Choosing N-representability conditions beyond P, Q and G: two C–N π bonds and one C–N σ bond of the molecule N#CN=CCl with its C2–N3 bond stretched to 2.10 Å

The molecule C₂HClN₂ (SMILES N#CN=CCl, with its heavy atoms numbered from the left), with its C2–N3 bond stretched from 1.31 to 2.10 Å. It lies in the xy plane. Bond lengths in Å: N1–C2 1.15. We keep 6 electrons in 6 atom-centred combinations of RHF/6-31G* orbitals, and freeze the other 38. They are 1 = sp(C2→N3), 2 = p(N3→C2), 3 = p(N1), 4 = p(C2), 5 = pz(N1), 6 = pz(C2).

H = Σ h_pq E_pq + ½ Σ (pq|rs)(E_pq E_rs − δ_qr E_ps), where E_pq = a_p†a_q + b_p†b_q, and a and b annihilate up and down electrons. Our bounds are for this finite model, defined by these rounded integrals, with h_pq = h_qp, (pq|rs) = (qp|rs) = (rs|pq) and all others zero. All energies are in millihartree.
h11 = −2582, h22 = −1671, h33 = −2393, h44 = −2482, h55 = −2392, h66 = −2481, h12 = −141, h13 = 1, h14 = −4, h23 = −4, h24 = −4, h34 = −174, h56 = −173
(11|11) = 682, (11|22) = 346, (11|33) = 310, (11|44) = 564, (11|55) = 310, (11|66) = 564, (22|22) = 741, (22|33) = 178, (22|44) = 267, (22|55) = 178, (22|66) = 266, (33|33) = 748, (33|44) = 385, (33|55) = 672, (33|66) = 373, (44|44) = 633, (44|55) = 374, (44|66) = 566, (55|55) = 749, (55|66) = 384, (66|66) = 631
(12|12) = 8, (13|13) = 3, (14|14) = 74, (15|15) = 3, (16|16) = 75, (23|23) = 1, (24|24) = 1, (25|25) = 1, (26|26) = 1, (34|34) = 8, (35|35) = 38, (36|36) = 1, (45|45) = 1, (46|46) = 33, (56|56) = 8
(11|12) = −1, (11|13) = 1, (11|14) = 2, (11|23) = 1, (11|24) = −1, (11|34) = −17, (11|56) = −17, (22|12) = −23, (22|13) = −1, (22|14) = 6, (22|23) = 1, (22|24) = −2, (22|34) = −7, (22|56) = −6, (33|12) = −7, (33|13) = −1, (33|34) = −10, (33|56) = −10, (44|12) = −7, (44|13) = −1, (44|14) = 7, (44|23) = 1, (44|34) = −4, (44|56) = −5, (55|12) = −7, (55|13) = −1, (55|14) = 1, (55|34) = −10, (55|56) = −11, (66|12) = −6, (66|14) = 4, (66|23) = 1, (66|34) = −5, (66|56) = −4
(12|14) = −1, (13|14) = −11, (14|23) = 1, (14|24) = 2, (14|34) = −1, (15|16) = −11, (16|25) = 1, (16|26) = 2, (16|46) = 2, (34|56) = 5, (35|46) = 5, (36|45) = 1

How cheaply can we bound the energy E of the lowest singlet to within 2? The variational 2-RDM (two-electron reduced density matrix) lower bound, or bootstrap, is a semidefinite program. Its unknowns are the one- and two-body moments (expectation values), and it minimizes ⟨H⟩ under conditions that the true state meets. The moments that it finds, the minimizer, need not be those of any state. They can be taken real, and averaged over spin rotations and the changes of orbitals' signs that leave H unchanged. We start with the sum rules ⟨N⟩ = 6, ⟨E_pq N⟩ = 6⟨E_pq⟩ and ⟨S²⟩ = 0, and with ⟨O†O⟩ ≥ 0 for every O that removes two electrons (the P condition), adds two (Q) or moves one (G). At each step we try further conditions, going on to larger ones, up to a limit, if none gains much. We shortlist them by their results, and from that list keep the cheapest that meets the target, or else the cheapest that gains at least half as much as the best.

For orbital 1, say, α1 = a1†a1, β1 = b1†b1, α1′ = 1 − α1, n1 = E11, q1 = n1 − 1, S1 is its spin, and s1 projects on single occupation. A configuration lists the number of electrons in each orbital. The upper bound comes from a trial state, here the lowest singlet eigenvector, at −9221.72. Its main configurations, with their weights rounded down, are 111111 28.2%, 201111 9.3%, 112011 8.9%, 111120 8.8%, 111102 5.7%, 110211 5.7%. Numbers are computed in floating point unless they are called proved. Proved bounds are rounded outwards. Unproved energies and gains can be off by 1 in their last digit, as we round them so that they add up. Working uses the printed numbers, an expectation value given without working uses the unrounded moments, and a 0 may be a small number rounded.

Step 1. P, Q and G give −9232.49, which leaves a gap of 10.77. We show a few of the moments, rounded, in units of 10⁻⁴. We mostly pick ones that differ a lot from the trial state's, or that a test below depends on.
moment | meaning | trial state | minimizer
S1·S2 | spin correlation of sp(C2→N3) and p(N3→C2) | −5007 | −5126
S1·S4 | spin correlation of sp(C2→N3) and p(C2) | 365 | 518
S1·S6 | spin correlation of sp(C2→N3) and pz(C2) | 374 | 532
S2·S5 | spin correlation of p(N3→C2) and pz(N1) | 374 | 511
S3·S4 | spin correlation of p(N1) and p(C2) | −4612 | −4686
E41² | a pair from sp(C2→N3) to p(C2) | −89 | −207
E61² | a pair from sp(C2→N3) to pz(C2) | −92 | −216
Against the trial state, the minimizer changes the terms of H that move no electrons by −20.0. Among the others, it saves most on moving a pair from sp(C2→N3) to pz(C2) (−0.9), then a pair from sp(C2→N3) to p(C2) (−0.9), then two electrons from sp(C2→N3) to pz(N1) and pz(C2) (−0.7).

Erdahl's T1 condition is ⟨O†O + OO†⟩ ≥ 0 for any sum O of products of three annihilators. The three-body terms cancel. T2 is like T1, but for products of a creator followed by two annihilators. The negative eigenvalues of the whole T1 matrix, over spin orbitals, add up to −2775 in those units, with most weight on products of the orbitals 126 (6%), 124 (6%), 156 (5%) and 134 (5%). Those of T2 add up to −12683, led by 1†12 (4%), 2†12 (3%), 6†12 (2%) and 4†12 (2%).

To find the numbered tests, we scan thousands of simple inequalities at the minimizer, and pick a few that it breaks, favouring short ones with a large estimated gain. For contrast, we sometimes add one that it meets.

(1) W = 8 S1·S2 + 3 S1·S5 vanishes unless sp(C2→N3) has an unpaired electron. If only orbital 2 has one too, W ≥ −6, and if only 5 has, W ≥ −9/4. If both have, W is 11/4 in the quartet and −25/4 or ¾ in the doublets. So W ≥ −(25/4) s1.
⟨(25/4) s1 + 8 S1·S2 + 3 S1·S5⟩ = (25/4)(6846) + 8(−5126) + 3(−538) = 165.5, so it holds. The trial state gives 1184.

(2) This tests the spins and occupations of sp(C2→N3), p(N3→C2) and pz(C2) with the T2 operators u = b1†a1a2, v = b3†a2a3 and w = b6†a2a6, writing (u,v) for ⟨u†v + vu†⟩.
(u,u) = ⟨α1β1′α2 + α1′β1α2′⟩ = ⟨½ s1 + ⅔ S1·S2⟩ = ½(6846) + ⅔(−5126) ≈ 5.7
(v,v) = ⟨α2α3β3′ + α2′α3′β3⟩ = ⟨½ s3 + ⅔ S2·S3⟩ = ½(6337) + ⅔(498) = 3500.5
(w,w) = ⟨α2α6β6′ + α2′α6′β6⟩ = ⟨½ s6 + ⅔ S2·S6⟩ = ½(6343) + ⅔(−547) ≈ 2807
(u,v) = ⟨a1†b3†b1a3⟩ = ⟨−⅔ S1·S3⟩ = −⅔(−522) = 348
(u,w) = ⟨a1†b6†b1a6⟩ = ⟨−⅔ S1·S6⟩ = −⅔(532) ≈ −355
(v,w) = ⟨−a3†b6†b3a6⟩ = ⟨⅔ S3·S6⟩ = ⅔(−353) ≈ −235
For O = 10u − v + w, (O,O) = 100(5.7) + 3500.5 + 2807 − 20(348) + 20(−355) − 2(−235) = −6712.5, which is impossible. The trial state gives 2408.

(3) This tests the amplitude for moving two electrons from sp(C2→N3) and p(N1) to p(N3→C2) and p(C2) with the T2 operators u = E14a3, v = E13a4 and w = E23a3.
(u,u) = ⟨½ − ½ q1q3 − ½ q1q4 + ½ q3q4 − 2 S1·S4⟩ = 2145
(v,v) = ⟨½ − ½ q1q3 − ½ q1q4 + ½ q3q4 − 2 S1·S3⟩ = 4226
(w,w) = ⟨½ − ½ s3 − ½ q2q3⟩ = 1983
(u,v) = ⟨−¼ + ¼ q1q3 + ¼ q1q4 − ¼ q3q4 + S1·S3 + S1·S4 − S3·S4⟩ = 3091
(u,w) = ⟨½ E41E23⟩ = −1958
(v,w) = ⟨−½ E21E43 − ½ E41E23⟩ = −2474
For O = 6u − 3v + 2w, (O,O) = 36(2145) + 9(4226) + 4(1983) − 36(3091) + 24(−1958) − 12(−2474) = −5394, which is impossible. The trial state gives 3849. Mixing in 5394/9243 ≈ 58% of the trial state would repair it, so alone it can close at most that much of the gap.

T2′ extends T2 by letting each of its two squares add its own single annihilators, on any of the same orbitals, to O. Braces limit O to some orbitals. Three sets in braces give the orbitals for each of O's three factors. Doublet or quartet limits O to that spin.
A condition's cost is its number of Lagrange multipliers: one for an equation or inequality, and r(r + 1)/2 for each spin block with r rows, which makes 2034 for P, Q and G. Its least eigenvalue is that of its matrix at the current minimizer, in the moments' units, with a row for each distinct product of operators. Its gain is the rise in the bound when we add it and solve again.
To search for good orbitals for a type of condition, we estimate the gains of many choices, solve with up to three of the most promising, and list the best. Other candidates may just take the orbitals of a numbered test. In all we solve with 15 conditions, and list 7.
condition | cost | least eigenvalue | gain
(3) alone | 1 | – | 0.30
(2) with any coefficients | 6 | −67 | 1.40
T2 on {1,2}†{3}{3,4} | 24 | −57 | 0.60
T1 on {1,2,4} | 37 | −41 | 0.79
quartet T2 on {1,5,6}†{1,2}{2,6} | 45 | −59 | 0.61
T2′ on {5,6}†{2}{1,2} | 108 | −75 | 1.14
T2 on {3,4,5,6}†{1,2}{1,2} | 146 | −79 | 2.78
We keep (2) with any coefficients, and the gap falls to 9.37.

Step 2.
moment | meaning | trial state | minimizer
s2 | p(N3→C2) singly occupied | 6805 | 6857
S1·S4 | spin correlation of sp(C2→N3) and p(C2) | 365 | 520
S2·S4 | spin correlation of p(N3→C2) and p(C2) | −412 | −587
E61² | a pair from sp(C2→N3) to pz(C2) | −92 | −244
E51E61 | electrons from sp(C2→N3) to pz(N1) and from sp(C2→N3) to pz(C2) | 80 | 333

The negative eigenvalues of T1 add up to −1920, led by 134 (8%), 156 (6%), 122 (6%) and 234 (5%). Those of T2 add up to −8856, led by 1†12 (3%), 2†34 (2%), 1†56 (2%) and 2†56 (2%).

(4) This tests the amplitude for moving two electrons from sp(C2→N3) to pz(N1) and pz(C2) with the T2′ operators u = q1a6, v = q2a6 and w = E51a1.
(u,u) = ⟨1 − s1⟩ = 10000 − 6811 = 3189
(v,v) = ⟨1 − s2⟩ = 10000 − 6857 = 3143
(w,w) = ⟨½ − ½ s1 − ½ q1q5⟩ = 5000 − ½(6811) − ½(318) = 1435.5
(u,v) = ⟨q1q2⟩ = −3156
(u,w) = ⟨−E51E61⟩ = −333
(v,w) = 0
For O = 6u + 6v + w, (O,O) = 36(3189) + 36(3143) + 1435.5 + 72(−3156) + 12(−333) + 12(0) = −1840.5, which is impossible. The trial state gives 1653. So alone it can close at most 1840.5/3493.5 ≈ 53% of the gap.

(5) This tests the amplitude for moving two electrons from p(N1) and p(C2) to pz(N1) and pz(C2) with the T2 operators u = b2†a3a4, v = b2†a5a6 and w = b6†a1a5.
(u,u) = ⟨β2′α3α4 + β2α3′α4′⟩ = ⟨¼ − ¼ q2q3 − ¼ q2q4 + ¼ q3q4 + ⅓ S2·S3 + ⅓ S2·S4 + ⅓ S3·S4⟩ = −6, which is already impossible
(v,v) = ⟨β2′α5α6 + β2α5′α6′⟩ = ⟨¼ − ¼ q2q5 − ¼ q2q6 + ¼ q5q6 + ⅓ S2·S5 + ⅓ S2·S6 + ⅓ S5·S6⟩ = 13
(w,w) = ⟨α1α5β6′ + α1′α5′β6⟩ = ⟨¼ + ¼ q1q5 − ¼ q1q6 − ¼ q5q6 + ⅓ S1·S5 + ⅓ S1·S6 + ⅓ S5·S6⟩ = 1991
(u,v) = ⟨a5†a6†a4a3⟩ = ⟨⅙ E53E64 − ⅙ E63E54⟩ = −21
(u,w) = 0
(v,w) = ⟨a6†b6†b2a1⟩ = ⟨½ E61E62⟩ = −156
For O = 17u + 14v + w, (O,O) = 289(−6) + 196(13) + 1991 + 476(−21) + 34(0) + 28(−156) = −11559, which is impossible. The trial state gives 3793. So alone it can close at most 11559/15352 ≈ 75% of the gap.

We solve with 18 conditions, and list 9.
condition | cost | least eigenvalue | gain
(5) alone | 1 | – | 0.60
(4) alone | 1 | – | 0.17
(5) with any coefficients | 6 | −24 | 0.62
(4) with any coefficients | 6 | −28 | 0.17
T1 on {1,2,3} | 37 | −31 | 0.86
quartet T2 on {1,2,3,4}†{2,4}{3,4} | 78 | −26 | 0.22
T2′ on {1,2} | 81 | −2.3 | 0.01
T2 on {3,4,5,6}†{1,2}{1,2} | 146 | −75 | 1.82
doublet T1 on {1,2,3}{1,2,3}{2,3,4} | 153 | −60 | 2.26
We keep T2 on {3,4,5,6}†{1,2}{1,2}, and the gap falls to 7.55.

Step 3.
moment | meaning | trial state | minimizer
S1·S5 | spin correlation of sp(C2→N3) and pz(N1) | −420 | −575
S2·S4 | spin correlation of p(N3→C2) and p(C2) | −412 | −560
E41² | a pair from sp(C2→N3) to p(C2) | −89 | −202
E61² | a pair from sp(C2→N3) to pz(C2) | −92 | −252
E63E54 | electrons from p(N1) to pz(C2) and from p(C2) to pz(N1) | 262 | 424

The negative eigenvalues of T1 add up to −1674, led by 134 (9%), 156 (7%), 234 (6%) and 256 (5%). Those of T2 add up to −7381, led by 1†12 (3%), 4†34 (2%), 2†34 (2%) and 1†34 (2%).

(6) This tests the amplitude for moving two electrons from p(N1) and p(C2) to pz(N1) and pz(C2) with the T2 operators u = b2†a3a4, v = b2†a5a6 and w = b2†a1a2.
(u,u) = ⟨β2′α3α4 + β2α3′α4′⟩ = ⟨¼ − ¼ q2q3 − ¼ q2q4 + ¼ q3q4 + ⅓ S2·S3 + ⅓ S2·S4 + ⅓ S3·S4⟩ = −4, which is already impossible
(v,v) = ⟨β2′α5α6 + β2α5′α6′⟩ = ⟨¼ − ¼ q2q5 − ¼ q2q6 + ¼ q5q6 + ⅓ S2·S5 + ⅓ S2·S6 + ⅓ S5·S6⟩ = 11
(w,w) = ⟨α1α2β2′ + α1′α2′β2⟩ = ⟨½ s2 + ⅔ S1·S2⟩ = 101
(u,v) = ⟨a5†a6†a4a3⟩ = ⟨⅙ E53E64 − ⅙ E63E54⟩ = −22
(u,w) = ⟨a3†a4†a2a1⟩ = ⟨⅙ E31E42 − ⅙ E41E32⟩ = 7
(v,w) = ⟨a5†a6†a2a1⟩ = ⟨⅙ E51E62 − ⅙ E61E52⟩ = 12
For O = 5u + 4v − w, (O,O) = 25(−4) + 16(11) + 101 + 40(−22) − 10(7) − 8(12) = −869, which is impossible. The trial state gives 158. So alone it can close at most 869/1027 ≈ 85% of the gap.

We solve with 39 conditions, and list 12. From a long list like this one we also drop some at random, but never the best of all.
condition | cost | least eigenvalue | gain
(6) alone | 1 | – | 0.52
(6) with any coefficients | 6 | −21 | 0.58
T2 on {3,4}†{5,6}{5,6} | 39 | −17 | 0.10
quartet T2 on {1,2}†{3,5,6}{4,5,6} | 78 | −22 | 0.47
doublet T1 on {1,2,3}{1,2,3}{2,3,4} | 153 | −62 | 1.00
doublet T1 on {1,2,3,4} | 210 | −67 | 1.20
T1 on {1,2,3,4} | 220 | −67 | 1.20
T2 on {2,3,4}†{1,2}{3,4} | 378 | −61 | 0.48
T2′ on {1,2}†{3,6}{3,4,5,6} | 721 | −33 | 1.02
quartet T2 on {1,3,4,5}†{1,3,4,5}{2,3,4,5} | 820 | −61 | 1.12
T1 on {1,2,3,4,5} | 875 | −68 | 1.48
T2′ on {1,2}†{3,4,5,6}{3,4,5,6} | 1068 | −52 | 1.66
We keep doublet T1 on {1,2,3}{1,2,3}{2,3,4}, and the gap falls to 6.55.

Step 4.
moment | meaning | trial state | minimizer
S1·S3 | spin correlation of sp(C2→N3) and p(N1) | −412 | −550
S2·S4 | spin correlation of p(N3→C2) and p(C2) | −412 | −551
E53² | a pair from p(N1) to pz(N1) | −178 | −352
E61² | a pair from sp(C2→N3) to pz(C2) | −92 | −257
E63E54 | electrons from p(N1) to pz(C2) and from p(C2) to pz(N1) | 262 | 509
Against the trial state, the minimizer changes the terms of H that move no electrons by −12.4. Among the others, it saves most on moving a pair from sp(C2→N3) to pz(C2) (−1.2), then a pair from p(N1) to pz(N1) (−0.7), then a pair from p(C2) to pz(C2) (−0.6).

The negative eigenvalues of T1 add up to −1162, led by 156 (12%), 256 (7%), 234 (5%) and 134 (5%). Those of T2 add up to −5404, led by 6†56 (3%), 1†12 (3%), 5†36 (3%) and 2†56 (3%).

(7) X = −q3 − q4, or 2 less the electrons in p(N1) and p(C2), takes integer values, so X² ≥ X.
⟨X⟩ = ⟨−q3 − q4⟩ = −680 − (−692) = 12
⟨X²⟩ = ⟨2 − s3 − s4 + 2 q3q4⟩ = 20000 − 6328 − 6332 + 2(−3654) = 32
⟨½X(X − 1)⟩ = ½(32) − ½(12) = 10, so it holds. The trial state gives 21.7.

(8) This tests the amplitude for moving two electrons from p(N1) and p(C2) to pz(N1) and pz(C2) with the T2 operators u = b2†a3a4, v = b2†a5a6, w = b2†a1a2 and x = b5†a1a6.
(u,u) = ⟨β2′α3α4 + β2α3′α4′⟩ = ⟨¼ − ¼ q2q3 − ¼ q2q4 + ¼ q3q4 + ⅓ S2·S3 + ⅓ S2·S4 + ⅓ S3·S4⟩ = 10
(v,v) = ⟨β2′α5α6 + β2α5′α6′⟩ = ⟨¼ − ¼ q2q5 − ¼ q2q6 + ¼ q5q6 + ⅓ S2·S5 + ⅓ S2·S6 + ⅓ S5·S6⟩ = 20
(w,w) = ⟨α1α2β2′ + α1′α2′β2⟩ = ⟨½ s2 + ⅔ S1·S2⟩ = 88
(x,x) = ⟨α1β5′α6 + α1′β5α6′⟩ = ⟨¼ − ¼ q1q5 + ¼ q1q6 − ¼ q5q6 + ⅓ S1·S5 + ⅓ S1·S6 + ⅓ S5·S6⟩ = 1678
(u,v) = ⟨a5†a6†a4a3⟩ = ⟨⅙ E53E64 − ⅙ E63E54⟩ = −26
(u,w) = ⟨a3†a4†a2a1⟩ = ⟨⅙ E31E42 − ⅙ E41E32⟩ = 13
(u,x) = 0
(v,w) = ⟨a5†a6†a2a1⟩ = ⟨⅙ E51E62 − ⅙ E61E52⟩ = 11
(v,x) = ⟨−a5†b5†b2a1⟩ = ⟨−½ E51E52⟩ = 108
(w,x) = ⟨−a6†b2†b5a2⟩ = ⟨−⅙ E65 − ⅙ E65q2 − ⅓ E25E62⟩ = −17
For O = 19u + 18v − 5w − x, (O,O) = 361(10) + 324(20) + 25(88) + 1678 + 684(−26) − 190(13) − 38(0) − 180(11) − 36(108) + 10(−17) = −12324, which is impossible. The trial state gives 3027.

The Brillouin conditions are ⟨[H, E_pq]⟩ = 0, which holds in any eigenstate.
We solve with 12 conditions, and list 7.
condition | cost | least eigenvalue | gain
Brillouin conditions | 15 | – | 0.02
(7) for every choice of orbitals | 15 | – | 0.00
doublet T1 on {1,2,5,6} | 210 | −55 | 1.35
T1 on {1,2,5,6} | 220 | −55 | 1.35
T2 on {2,5}†{1,3,5}{2,4,6} | 837 | −20 | 0.51
T2′ on {1,2}†{3,4,5,6}{3,4,5,6} | 1068 | −32 | 1.13
quartet T2 on {1,2,3,4}†{1,3,4,5,6}{2,3,4,5,6} | 1830 | −33 | 2.32
We keep doublet T1 on {1,2,5,6}, and the gap falls to 5.20.

Step 5.
moment | meaning | trial state | minimizer
S2·S4 | spin correlation of p(N3→C2) and p(C2) | −412 | −479
S3·S6 | spin correlation of p(N1) and pz(C2) | −333 | −410
S4·S5 | spin correlation of p(C2) and pz(N1) | −333 | −405
E53² | a pair from p(N1) to pz(N1) | −178 | −341
E63E54 | electrons from p(N1) to pz(C2) and from p(C2) to pz(N1) | 262 | 515

The negative eigenvalues of T1 add up to −489, led by 134 (8%), 234 (7%), 156 (6%) and 256 (6%). Those of T2 add up to −2457, led by 1†12 (3%), 4†34 (3%), 2†12 (3%) and 5†36 (3%).

(9) This tests the amplitude for moving two electrons from p(N1) and p(C2) to pz(N1) and pz(C2) with the T2 operators u = b2†a3a4, v = b2†a5a6, w = b2†a1a2 and x = b3†a1a4.
(u,u) = ⟨β2′α3α4 + β2α3′α4′⟩ = ⟨¼ − ¼ q2q3 − ¼ q2q4 + ¼ q3q4 + ⅓ S2·S3 + ⅓ S2·S4 + ⅓ S3·S4⟩ = 24
(v,v) = ⟨β2′α5α6 + β2α5′α6′⟩ = ⟨¼ − ¼ q2q5 − ¼ q2q6 + ¼ q5q6 + ⅓ S2·S5 + ⅓ S2·S6 + ⅓ S5·S6⟩ = 30
(w,w) = ⟨α1α2β2′ + α1′α2′β2⟩ = ⟨½ s2 + ⅔ S1·S2⟩ = 64
(x,x) = ⟨α1β3′α4 + α1′β3α4′⟩ = ⟨¼ − ¼ q1q3 + ¼ q1q4 − ¼ q3q4 + ⅓ S1·S3 + ⅓ S1·S4 + ⅓ S3·S4⟩ = 1705
(u,v) = ⟨a5†a6†a4a3⟩ = ⟨⅙ E53E64 − ⅙ E63E54⟩ = −29
(u,w) = ⟨a3†a4†a2a1⟩ = ⟨⅙ E31E42 − ⅙ E41E32⟩ = 13
(u,x) = ⟨−a3†b3†b2a1⟩ = ⟨−½ E31E32⟩ = 65
(v,w) = ⟨a5†a6†a2a1⟩ = ⟨⅙ E51E62 − ⅙ E61E52⟩ = 13
(v,x) = 0
(w,x) = ⟨−a4†b2†b3a2⟩ = ⟨−⅙ E43 − ⅙ E43q2 − ⅓ E23E42⟩ = −12
For O = 19u + 17v − 7w − x, (O,O) = 361(24) + 289(30) + 49(64) + 1705 + 646(−29) − 266(13) − 38(65) − 238(13) − 34(0) + 14(−12) = −5749, which is impossible. The trial state gives 3193.

We solve with 14 conditions, and list 8.
condition | cost | least eigenvalue | gain
(9) with any coefficients | 10 | −8.2 | 0.24
T1 on {3,4,5,6} | 220 | −11 | 0.20
quartet T2 on {1,3,5}†{2,4,5,6}{3,4,5,6} | 465 | −8.0 | 0.15
doublet T1 on {1,3,5}{1,3,5}{2,3,4,6} | 561 | −18 | 0.90
T2 on {2,3}†{1,3,5}{2,4,6} | 837 | −8.7 | 0.28
quartet T2 on {1,2,3,4}†{1,3,4,5,6}{2,3,4,5,6} | 1830 | −18 | 1.41
all of T1 | 2695 | −26 | 1.99
quartet T2 | 4095 | −31 | 2.07
We keep quartet T2 on {1,2,3,4}†{1,3,4,5,6}{2,3,4,5,6}, and the gap falls to 3.79.

Step 6.
moment | meaning | trial state | minimizer
S2·S6 | spin correlation of p(N3→C2) and pz(C2) | −421 | −480
S3·S6 | spin correlation of p(N1) and pz(C2) | −333 | −398
S4·S5 | spin correlation of p(C2) and pz(N1) | −333 | −395
E41² | a pair from sp(C2→N3) to p(C2) | −89 | −167
E61² | a pair from sp(C2→N3) to pz(C2) | −92 | −153

The negative eigenvalues of T1 add up to −272, led by 334 (11%), 566 (9%), 556 (8%) and 134 (6%). Those of T2 add up to −1260, led by 1†12 (5%), 4†34 (4%), 6†34 (3%) and 2†12 (3%).

We solve with 10 conditions, and list 6.
condition | cost | least eigenvalue | gain
Brillouin conditions | 15 | – | 0.00
T2′ on {2,3,4}†{1,3,4}{2,3,4} | 1446 | −15 | 0.12
all of T1 | 2695 | −23 | 1.06
T2′ on {1,3,4,6} | 2928 | −17 | 0.42
T2 on {1,2,3,4,5,6}†{3,4,5}{1,3,4,5,6} | 9486 | −19 | 0.81
T2′ on {2,3,4,5}†{1,2,3,5,6}{1,3,4,5,6} | 12856 | −29 | 2.07
We keep T2′ on {2,3,4,5}†{1,2,3,5,6}{1,3,4,5,6}, and the gap falls to 1.72.

These six additions cost 15201, and meet the target. Leaving out each addition in turn would lose 0.00, 0.00, 0.08, 0.28, 0.24 and 2.07. So quartet T2 on {1,2,3,4}†{1,3,4,5,6}{2,3,4,5,6}, the costliest that the target can spare, could now be dropped, which would save 1830 and leave a gap of 1.96. For comparison, P, Q and G would leave 3.21 with all of T1 at a cost of 2695, or 0.89 with all of T2′ at a cost of 30201.

For the conditions that we kept, the Lagrange multipliers write H as a constant plus terms with nonnegative expectation values (a sum-of-squares certificate, too long to print). Rounding them and the trial state, checking in exact arithmetic and rounding the result outwards proves −9223.44 ≤ E ≤ −9221.72.
Evaluating the certificate in the trial state shows where the remaining gap is, rounded so as to add up: 0.04 in P, 0.07 in Q, 0.58 in G, 0.09 in doublet T1 on {1,2,3}{1,2,3}{2,3,4}, 0.19 in doublet T1 on {1,2,5,6}, 0.05 in quartet T2 on {1,2,3,4}†{1,3,4,5,6}{2,3,4,5,6} and 0.70 in T2′ on {2,3,4,5}†{1,2,3,5,6}{1,3,4,5,6}. The other conditions have under 0.01 each.